A correlation in the Ising model with couplings of both signs in a field on the dice lattice with two types of bond

The infinite dice lattice has sites A, B and C in each cell (x,y). With a bare letter meaning cell 0, the bonds of type 1 are the translates of A–B, A–B(−1,0), B–C and B–C(−1,0); those of type 2 are the translates of A–B(0,−1) and B–C(0,−1). Each site has a spin + or −, and δᵢⱼ is 1 for equal spins and 0 otherwise, while uᵢ is 1 for + and 0 for −. The Boltzmann weight has a factor (1/2)^δᵢⱼ for each bond of type 1, 2^δᵢⱼ for each bond of type 2 and 4^uᵢ for each site. Up to a shift of the energy's zero, that is H = −ΣJσᵢσⱼ − hΣσᵢ with βJ₁ = −0.347, βJ₂ = 0.347 and βh = 0.693. Bound ⟨δᵢⱼ⟩ on sites B and C(−1,0), averaged over the lattice's symmetries, in any periodic Gibbs state.

Bounds are rounded outwards (lower ones down, upper ones up), and the gaps between them come from the printed numbers.

Averaging over lattice symmetries keeps a state Gibbs. In a Gibbs state any finite set of free sites has Boltzmann probabilities given its boundary (the Dobrushin–Lanford–Ruelle equations), but the boundary's distribution is unknown. So any quantity's average lies between its least and greatest conditional mean, and terms that average to zero by symmetry may be added to it first. The tables give these conditional means, with one boundary state for each distinct row of means, and in each ⟨X⟩ is the wanted average.

Let site 0 = A be free, with the boundary 1 = B, 2 = B(−1,0), 3 = B(0,−1). Take X = (δ₀₁ + δ₀₂)/2, Y = (u₁ + u₂)/2 and V = u₃. By symmetry ⟨Y⟩ = ⟨V⟩.
boundary | odds +:− | X | Y | V | X − (1/5)(Y − V) | X + (1/3)(Y − V)
+++ | 2:1 | 2/3 | 1 | 1 | 0.667 | 2/3
++− | 1:2 | 1/3 | 1 | 0 | 0.133 | 2/3
+−+ | 8:1 | 1/2 | 1/2 | 1 | 0.600 | 0.333
+−− | 2:1 | 1/2 | 1/2 | 0 | 0.400 | 2/3
−−+ | 32:1 | 1/33 | 0 | 1 | 0.230 | −0.303
−−− | 8:1 | 1/9 | 0 | 0 | 1/9 | 0.111
X − (1/5)(Y − V) is least at −−−, so ⟨X⟩ ≥ 1/9. X + (1/3)(Y − V) is greatest at +++, ++− and +−−, so ⟨X⟩ ≤ 2/3.

Let site 0 = B be free, with the boundary 1 = A, 2 = A(1,0), 3 = C, 4 = C(−1,0), 5 = A(0,1), 6 = C(0,−1). Take X = (δ₀₁ + δ₀₂ + δ₀₃ + δ₀₄)/4, Y = (u₁ + u₂ + u₃ + u₄)/4 and V = (u₅ + u₆)/2. By symmetry ⟨Y⟩ = ⟨V⟩.
boundary | odds +:− | X | Y | V | X − (1/31)(Y − V) | X + (1/5)(Y − V)
++++++ | 1:1 | 1/2 | 1 | 1 | 0.500 | 0.500
+++++− | 1:4 | 1/5 | 1 | 1/2 | 0.184 | 0.300
++++−− | 1:16 | 1/17 | 1 | 0 | 14/527 | 0.259
+++−++ | 4:1 | 13/20 | 3/4 | 1 | 0.658 | 3/5
+++−+− | 1:1 | 1/2 | 3/4 | 1/2 | 0.492 | 0.550
+++−−− | 1:4 | 7/20 | 3/4 | 0 | 0.326 | 0.500
++−−++ | 16:1 | 1/2 | 1/2 | 1 | 0.516 | 0.400
++−−+− | 4:1 | 1/2 | 1/2 | 1/2 | 0.500 | 0.500
++−−−− | 1:1 | 1/2 | 1/2 | 0 | 0.484 | 3/5
+−−−++ | 64:1 | 67/260 | 1/4 | 1 | 0.282 | 0.108
+−−−+− | 16:1 | 19/68 | 1/4 | 1/2 | 0.287 | 0.229
+−−−−− | 4:1 | 7/20 | 1/4 | 0 | 0.342 | 0.400
−−−−++ | 256:1 | 1/257 | 0 | 1 | 0.036 | −0.196
−−−−+− | 64:1 | 1/65 | 0 | 1/2 | 0.032 | −0.085
−−−−−− | 16:1 | 1/17 | 0 | 0 | 0.059 | 0.059
X − (1/31)(Y − V) is least at ++++−−, so ⟨X⟩ ≥ 14/527. X + (1/5)(Y − V) is greatest at +++−++ and ++−−−−, so ⟨X⟩ ≤ 3/5.

Let sites 0 = B(−1,0), 1 = C(−1,0) and 2 = A be free, with the boundary 3 = A(−1,0), 4 = C(−2,0), 5 = A(−1,1), 6 = C(−1,−1), 7 = B, 8 = B(−1,1), 9 = B(0,−1). Take X = (δ₀₁ + δ₀₂)/2, Y = u₇ and V = (u₈ + u₉)/2. By symmetry ⟨Y⟩ = ⟨V⟩.
boundary | X | Y | V | X − (1/6)(Y − V) | X + (3/10)(Y − V)
+++++++ | 7/15 | 1 | 1 | 0.467 | 0.467
++++++− | 14/33 | 1 | 1/2 | 0.341 | 0.574
+++++−− | 1/3 | 1 | 0 | 1/6 | 0.633
++++−++ | 79/159 | 0 | 1 | 0.664 | 0.197
++++−+− | 119/243 | 0 | 1/2 | 0.573 | 0.340
++++−−− | 7/15 | 0 | 0 | 0.467 | 0.467
+++−+++ | 11/39 | 1 | 1 | 0.282 | 0.282
+++−++− | 1/3 | 1 | 1/2 | 0.250 | 0.483
+++−−++ | 107/471 | 0 | 1 | 0.394 | −0.073
+++−−+− | 7/27 | 0 | 1/2 | 0.343 | 0.109
+++−−−− | 11/39 | 0 | 0 | 0.282 | 0.282
++−−+++ | 1/6 | 1 | 1 | 1/6 | 0.167
++−−++− | 11/42 | 1 | 1/2 | 0.179 | 0.412
++−−−++ | 7/78 | 0 | 1 | 0.256 | −0.210
++−−−+− | 7/54 | 0 | 1/2 | 0.213 | −0.020
++−−−−− | 1/6 | 0 | 0 | 1/6 | 0.167
+−+++++ | 131/219 | 1 | 1 | 0.598 | 0.598
+−++++− | 10/21 | 1 | 1/2 | 0.393 | 0.626
+−++−++ | 91/123 | 0 | 1 | 0.907 | 0.440
+−++−+− | 91/135 | 0 | 1/2 | 0.757 | 0.524
+−++−−− | 131/219 | 0 | 0 | 0.598 | 0.598
−−+++++ | 103/159 | 1 | 1 | 0.648 | 103/159
−−++++− | 194/393 | 1 | 1/2 | 0.410 | 0.644
−−++−++ | 0.846 | 0 | 1 | 1.013 | 0.546
−−++−+− | 0.749 | 0 | 1/2 | 0.832 | 0.599
−−++−−− | 103/159 | 0 | 0 | 0.648 | 103/159
X − (1/6)(Y − V) is least at +++++−−, ++−−+++ and ++−−−−−, so ⟨X⟩ ≥ 1/6. X + (3/10)(Y − V) is greatest at −−+++++ and −−++−−−, so ⟨X⟩ ≤ 103/159.

Using every such identity gives a linear program for the boundary states' probabilities. Each row below adds one set of free sites, which replaces any that it contains. Gaps are relative to |⟨δᵢⱼ⟩ − 1/2|, the distance from random states, which is 0.093 at the Monte Carlo estimate ⟨δᵢⱼ⟩ ≈ 0.407.
region added | unknowns | ⟨δᵢⱼ⟩ ≥ | ⟨δᵢⱼ⟩ ≤ | gap | time
each single site | 30 | 0.203 | 0.553 | 376% | 0.02 s
B(−1,0), A | 128 | 0.294 | 0.494 | 215% | 0.04 s
B(0,−1), A | 200 | 0.307 | 0.480 | 186% | 0.08 s
B(−1,0), C(−1,0), A | 144 | 0.319 | 0.473 | 166% | 0.04 s
C(−1,−1), B(−1,0), A | 200 | 0.331 | 0.471 | 151% | 0.09 s
C(0,−1), A, B, A(1,0) | 144 | 0.337 | 0.460 | 132% | 0.08 s
C(−1,0), A, B, C, A(0,1) | 128 | 0.338 | 0.451 | 122% | 0.09 s
C(−1,0), A, B, C, A(1,0), A(0,1) | 72 | 0.338 | 0.451 | 122% | 0.06 s
C(0,−1), C(−1,0), A, B, C, A(1,0), A(0,1) | 24 | 0.338 | 0.451 | 122% | 0.03 s
C(0,−1), B(−1,0), C(−1,0), A, B, C, A(1,0), A(0,1) | 272 | 0.361 | 0.440 | 85% | 2 s

In row 9, the range is [0.254, 0.515] from one region and its own symmetries alone, [0.319, 0.453] with identities between single sites and [0.338, 0.451] with those between pairs. The largest shifts, in total variation, that each neighbour alone can cause in a site's distribution sum to as much as 6×3/10 = 1.80, so Dobrushin's criterion does not apply. With the weight (1/2)^(δᵢⱼ) changed to w^(δᵢⱼ), row 9 gives [0.043, 0.267] at w = 1/5, [0.135, 0.340] at w = 1/3, [0.546, 0.576] at w = 2/3 and [0.667, 0.674] at w = 4/5.